The order of the low levels of CHeH⁷⁺ (line with spacings R and 3R/2, R = 0.8 bohr)

Two electrons move in the continuum around fixed nuclei: C, He and H lie on a line in that order, with spacings R and 3R/2, where R = 0.8. In atomic units Ĥ = h₁ + h₂ + 1/r₁₂, with h = −∇²/2 − 6/r_C − 2/r_He − 1/r_H. Energies omit the nuclear repulsion, 12/0.8 + 2/1.2 + 6/2 ≈ 19.667. The point group is C∞v, of whose rotations about the z axis only multiples of 45° are used to sort the states. Levels are numbered 1¹Σ⁺, 2¹Σ⁺, … in each sector. How much of their order can be proved?

Bounds are rounded outwards (lower ones down, upper ones up). Gaps come from the printed numbers.

The states of h below −1.8 are counted by the eigenvalues above 1 of its Birman–Schwinger kernel. Expanding that in 1950 Sturmians, with a bound on the rest, shows that eigenvalue number 32 is at most 0.977, so there are only 31: 11×σ + 6×π + 3×δ + φ. Gaussian orbitals |i⟩ approximate those, and 2×π + 3×σ more allow for correlation. Bounds on their residuals prove h ≥ Σ eᵢ|i⟩⟨i| − 1.8(1 − P), where P projects on all 38. These are the main ones used below, with their radius about the centre of charge, their mean inverse distance from each kind of centre (which shows where they sit) and their e:

orbital | √⟨r²⟩ | ⟨1/r_C⟩ | ⟨1/r_He⟩ | ⟨1/r_H⟩ | e
1σ | 0.484 | 5.99 | 1.27 | 0.50 | −21.035
2σ | 0.643 | 1.58 | 2.62 | 0.74 | −9.355
1π | 0.869 | 1.59 | 1.12 | 0.52 | −7.090
3σ | 1.16 | 1.59 | 0.80 | 0.42 | −6.430
4σ | 1.3 | 0.98 | 1.16 | 1.26 | −5.081
5σ | 1.5 | 0.85 | 1.11 | 0.60 | −4.270
2π | 1.4 | 0.89 | 0.96 | 0.66 | −4.252
1δ | 1.5 | 0.81 | 0.75 | 0.48 | −3.780
3π | 1.9 | 0.77 | 0.64 | 0.40 | −3.515
6σ | 2.2 | 0.76 | 0.50 | 0.33 | −3.219

Without repulsion a configuration has its bare energy, the sum of its e. A state with an electron outside P is only known to lie above −21.035 − 1.8 = −22.835, a ceiling on every bound from these orbitals. Bazley's projection restores part of the repulsion: by Cauchy–Schwarz, 1/r₁₂ is at least the operator that is (Q r₁₂ Q)⁻¹ on a set Q of configurations and 0 elsewhere, so that replacement lowers every level. Here Q holds all 1444 products, and the true Ĥ in the same space gives upper bounds (46 s). Each gap is relative to the level's distance below the one-electron ion at −21.024.

level | leading configuration (uncertified) | its bare energy | lower | upper | gap
1¹Σ⁺ | (1σ)² 99% | −21.035 − 21.035 = −42.070 | −38.834 | −38.453 | 2.2%
1³Σ⁺ | 1σ 2σ 99% | −21.035 − 9.355 = −30.390 | −29.112 | −29.077 | 0.43%
2¹Σ⁺ | 1σ 2σ 98% | −21.035 − 9.355 = −30.390 | −28.942 | −28.853 | 1.1%
1³Π | 1σ 1π 98% | −21.035 − 7.090 = −28.125 | −26.788 | −26.741 | 0.82%
1¹Π | 1σ 1π 96% | −21.035 − 7.090 = −28.125 | −26.668 | −26.573 | 1.7%
2³Σ⁺ | 1σ 3σ 98% | −21.035 − 6.430 = −27.465 | −26.270 | −26.232 | 0.73%
3¹Σ⁺ | 1σ 3σ 96% | −21.035 − 6.430 = −27.465 | −26.124 | −26.026 | 2.0%
3³Σ⁺ | 1σ 4σ 94% | −21.035 − 5.081 = −26.116 | −25.325 | −25.294 | 0.73%
4¹Σ⁺ | 1σ 4σ 92% | −21.035 − 5.081 = −26.116 | −25.267 | −25.206 | 1.5%
4³Σ⁺ | 1σ 5σ 95% | −21.035 − 4.270 = −25.305 | −24.518 | −24.469 | 1.4%
5¹Σ⁺ | 1σ 5σ 94% | −21.035 − 4.270 = −25.305 | −24.507 | −24.448 | 1.7%
2³Π | 1σ 2π 96% | −21.035 − 4.252 = −25.287 | −24.483 | −24.443 | 1.2%
2¹Π | 1σ 2π 95% | −21.035 − 4.252 = −25.287 | −24.462 | −24.410 | 1.5%
1³Δ | 1σ 1δ 97% | −21.035 − 3.780 = −24.815 | −24.090 | −24.028 | 2.1%
1¹Δ | 1σ 1δ 97% | −21.035 − 3.780 = −24.815 | −24.089 | −24.024 | 2.2%
3³Π | 1σ 3π 96% | −21.035 − 3.515 = −24.550 | −23.865 | −23.831 | 1.2%
3¹Π | 1σ 3π 93% | −21.035 − 3.515 = −24.550 | −23.842 | −23.791 | 1.8%
5³Σ⁺ | 1σ 6σ 93% | −21.035 − 3.219 = −24.254 | −23.631 | −23.593 | 1.5%

The same calculation puts every other level at −23.592 or above, so exactly 5·1 + 4·2 + 5·3 + 4·6 = 52 states lie lower, counting each level's spin and spatial degeneracy. The proved order is 1¹Σ⁺ < 1³Σ⁺ < 2¹Σ⁺ < 1³Π < 1¹Π < 2³Σ⁺ < 3¹Σ⁺ < 3³Σ⁺ < 4¹Σ⁺ < {4³Σ⁺, 5¹Σ⁺, 2³Π, 2¹Π} < {1³Δ, 1¹Δ} < {3³Π, 3¹Π} < 5³Σ⁺, with chains of overlapping enclosures in braces. Within braces, 4³Σ⁺ lies below 2¹Π.

Separate Temple–Lehmann bounds with correlated Gaussians narrow 1¹Σ⁺ to [−38.4697605, −38.4697299], 1³Σ⁺ to [−29.080763, −29.080519] and 1³Π to [−26.746822, −26.746161].

Where one configuration makes up at least half of both a triplet and a singlet of the same symmetry, the best of these enclosures test Hund's rule. The means are those of the pure configuration in each spin:

configuration | levels | ⟨r₁₂⟩ | ⟨1/r₁₂⟩ | singlet − triplet | lower level
1σ 2σ | 1³Σ⁺, 2¹Σ⁺ | 0.870, 0.829 | 1.33, 1.59 | [0.138519, 0.227763] | triplet
1σ 1π | 1³Π, 1¹Π | 0.840, 0.789 | 1.43, 1.66 | [0.078161, 0.173822] | triplet
1σ 3σ | 2³Σ⁺, 3¹Σ⁺ | 0.943, 0.917 | 1.27, 1.53 | [0.108, 0.244] | triplet
1σ 4σ | 3³Σ⁺, 4¹Σ⁺ | 1.49, 1.48 | 0.868, 0.976 | [0.027, 0.119] | triplet
1σ 5σ | 4³Σ⁺, 5¹Σ⁺ | 1.47, 1.47 | 0.827, 0.849 | [−0.038, 0.070] | undecided
1σ 2π | 2³Π, 2¹Π | 1.41, 1.40 | 0.863, 0.902 | [−0.019, 0.073] | undecided
1σ 1δ | 1³Δ, 1¹Δ | 1.44, 1.44 | 0.809, 0.815 | [−0.061, 0.066] | undecided
1σ 3π | 3³Π, 3¹Π | 1.72, 1.71 | 0.734, 0.784 | [−0.011, 0.074] | undecided